Weighted clusters for the spin-1/2 Heisenberg model on the triangle-decorated CdSO₄ net, J = (1, 1, 1, 1)

Spins 1/2 sit on the infinite CdSO₄ net with an extra site joined to both ends of every bond. Its 3D cell has six sites (A1, A2, B1, B2, C1, C2), and A1(1,0,0) is A1 shifted by (1,0,0) cells. Each cell's twelve bonds form four symmetry classes:
class 1, J₁ = 1: A1–A1(1,0,0), A2–A2(0,1,0) (original bonds, making chains)
class 2, J₂ = 1: A1–B1, A1–B1(−1,0,0), A2–B2, A2–B2(0,1,0) (making chains)
class 3, J₃ = 1: A1–A2, A1–A2(0,0,−1) (original bonds, making chains)
class 4, J₄ = 1: A1–C1, A1–C2, A2–C1, A2–C2(0,0,1) (making chains)
H = Σ J Sᵢ·Sⱼ counts each bond once, with ħ = 1. Bound the ground-state energy per site, e.

Bounds are rounded outwards (lower ones down, upper ones up), and a tiny safety margin can shift even round values. Gaps and percentages come from the printed numbers.

Let c₁, c₂, c₃, c₄ be the means of ⟨S·S⟩ over each class. Then e = (1/3)c₁ + (2/3)c₂ + (1/3)c₃ + (2/3)c₄. Adding angular momenta shows c₁ + 2c₂ ≥ −3/4 on a triangle (A1, B1, A1(1,0,0)) and c₃ + 2c₄ ≥ −3/4 on a triangle (A1, A2, C1). Multiplying by 1/3 and 1/3 and summing gives e ≥ −0.5000.

Any state bounds e from above. These repeat a unit along the given cell vectors, perhaps with commuting or disjoint gates on top, so that interval arithmetic can evaluate them on the infinite lattice.
optimized unit | repeated by | e ≤
twelve unentangled spins | (1,1,0) (1,−1,0) (0,0,1) | −0.25 + 10⁻⁶
twelve spins with 24 commuting gates exp(−iθSᶻSᶻ), one a bond, in local axes | (1,1,0) (1,−1,0) (0,0,1) | −0.3699
one 12-site cluster | (1,1,0) (1,0,−1) (1,−1,0) | −0.3732
one 12-site cluster joined by three 4-site gates | (1,1,0) (1,0,−1) (1,−1,0) | −0.3979

For Anderson's cluster bound, spread one cell's total couplings, 2 for c₁, 4 for c₂, 2 for c₃ and 4 for c₄, over the matching terms in a cluster, to make an operator W. Averaged over its symmetry copies, ⟨W⟩ = 6e in the ground state, so e ≥ λ/6 for its lowest eigenvalue λ. The weights can be tuned, and other terms added with weights that cancel over equivalent places, since neither changes that average. These are six of 46 clusters tried with tuned weights, each the best trade-off of bound and simplicity in its size range, except V, picked as a weaker contrast:
I, A1 with six of its eight neighbours: A1, B1(−1,0,0), A1(−1,0,0), C1, C2, A2, A2(0,0,−1)
II, A1 with its eight neighbours: A1, B1, B1(−1,0,0), A1(1,0,0), A1(−1,0,0), C1, C2, A2, A2(0,0,−1)
III, A1 with its eight neighbours and two further sites: A1, B1, B1(−1,0,0), A1(1,0,0), A1(−1,0,0), C1, C2, A2, A2(0,0,−1), C1(0,0,−1), C2(0,0,1)
IV, A1 with its eight neighbours and four further sites: A1, B1, B1(−1,0,0), A1(1,0,0), A1(−1,0,0), C1, C2, A2, A2(0,0,−1), C1(1,0,0), C1(−1,0,0), C2(1,0,0), C2(−1,0,0)
V, C1 with its two neighbours and ten further sites: C1, A1, A2, C2, C2(0,0,1), B1, B2, B1(−1,0,0), B2(0,1,0), A1(1,0,0), A1(−1,0,0), A2(0,1,0), A2(0,−1,0)
VI, C1 with its two neighbours and 13 further sites: C1, A1, A2, C2, A2(0,0,−1), C2(0,0,1), B2, B2(0,1,0), A2(0,1,0), A2(0,−1,0), A1(0,0,1), B1, B1(−1,0,0), C1(0,0,−1), A1(1,0,0), A1(−1,0,0)

The table has certified lower bounds on e, with the number of free weights in brackets. The gap is from a row's best bound to the best trial state's energy, relative to that energy's magnitude, 0.3979.
cluster | sites | bonds by class | equal weights | tuned weights | added pair terms | added four-site terms | gap | seconds
I | 7 | 1+2+2+4 | −0.5001 | −0.4670 (2) | none free | none free | 17% | <0.1
II | 9 | 2+4+2+4 | −0.5001 | −0.4229 (2) | none free | none free | 6.3% | 0.1
III | 11 | 2+4+2+6 | −0.5587 | −0.4228 (3) | −0.4219 (5) | −0.4205 (11) | 5.7% | 0.7
IV | 13 | 2+4+2+8 | −0.5305 | −0.4224 (3) | −0.4211 (6) | −0.4189 (30) | 5.3% | 6
V | 13 | 4+8+1+4 | −0.5982 | −0.4377 (2) | −0.4325 (4) | −0.4303 (24) | 8.1% | 2
VI | 16 | 4+8+3+7 | −0.5379 | −0.4185 (12) | −0.4176 (44) | not run | 5.0% | 54
On VI, tuned weights close 85% of the gap from −0.5379 and added pair terms 0.64%. The 11 sites of III beat the 13 of V by 0.0098.

Number the sites of II from 1 to 9. Each row's terms share its weight evenly.
for | terms | equal weight | mean in a ground state of that W | tuned weight
c₁ | 1–4, 1–5 | 2 | −0.100 | 2
c₂ | 1–2, 1–3 | 2 | −0.100 | 2.899
c₂ | 2–4, 3–5 | 2 | −0.550 | 1.101
c₃ | 1–8, 1–9 | 2 | −0.100 | 2
c₄ | 1–6, 1–7 | 2 | −0.100 | 2.899
c₄ | 6–8, 7–9 | 2 | −0.550 | 1.101
Equal weights let c₄ be −0.550 on 6–8 but −0.100 on the equivalent 1–6. Tuning gives these two terms the weights 0.55 and 1.4, and both means become −0.310 in a mixture of the tuned W's lowest states. For total Sᶻ = 3/2, 5/2, 7/2, 9/2, W's lowest levels are −2.5374, −2.5374, −2.5374, 3.0000, and no other sector goes below the least of them. With these rounded weights, interval Cholesky factorization proves W ≥ −2.5374, so e ≥ −0.4229.

The best lower bound is the table's entry for VI with added pair terms, whose certificate isn't printed. So −0.4176 ≤ e ≤ −0.3979, which is 0.1479 to 0.1676 below the unentangled state's −0.25. Diagonalizing 18 sites with periods (2,1,0) (1,−1,0) (0,1,1) gives an uncertified −0.4087.
uncertified mean | optimum of cluster VI | best trial state | difference × coefficient in e
c₁ | −0.0230 | 0.0701 | 0.0310
c₂ | −0.2985 | −0.3339 | −0.0236
c₃ | −0.0249 | 0.0726 | 0.0325
c₄ | −0.3039 | −0.3343 | −0.0203
The last column adds up to 0.0196, which differs from cluster VI's gap of 0.0197 owing to rounding.

Retuning cluster IV, without added terms, at other values of J₄ gives these bounds, beside its uncertified means:
J₄ | e ≥ | c₁ | c₂ | c₃ | c₄
0.25 | −0.3397 | −0.04 | −0.31 | −0.33 | −0.06
0.5 | −0.3543 | −0.03 | −0.32 | −0.28 | −0.12
0.75 | −0.3797 | −0.02 | −0.33 | −0.17 | −0.20
1.25 | −0.4780 | −0.03 | −0.28 | 0.06 | −0.36
1.5 | −0.5413 | −0.05 | −0.25 | 0.13 | −0.40
2 | −0.6826 | −0.05 | −0.21 | 0.20 | −0.44
Used as a trial state at another J₄, the original ground state has energy e + ((2/3)c₄)(J₄ − 1), which can't be below that row's bound. Since e ≤ −0.3979, J₄ = 2 gives c₄ ≥ (−0.6826 + 0.3979)/(2/3) ≥ −0.428 and J₄ = 0.5 gives c₄ ≤ (−0.3543 + 0.3979)/(−1/3) ≤ −0.130.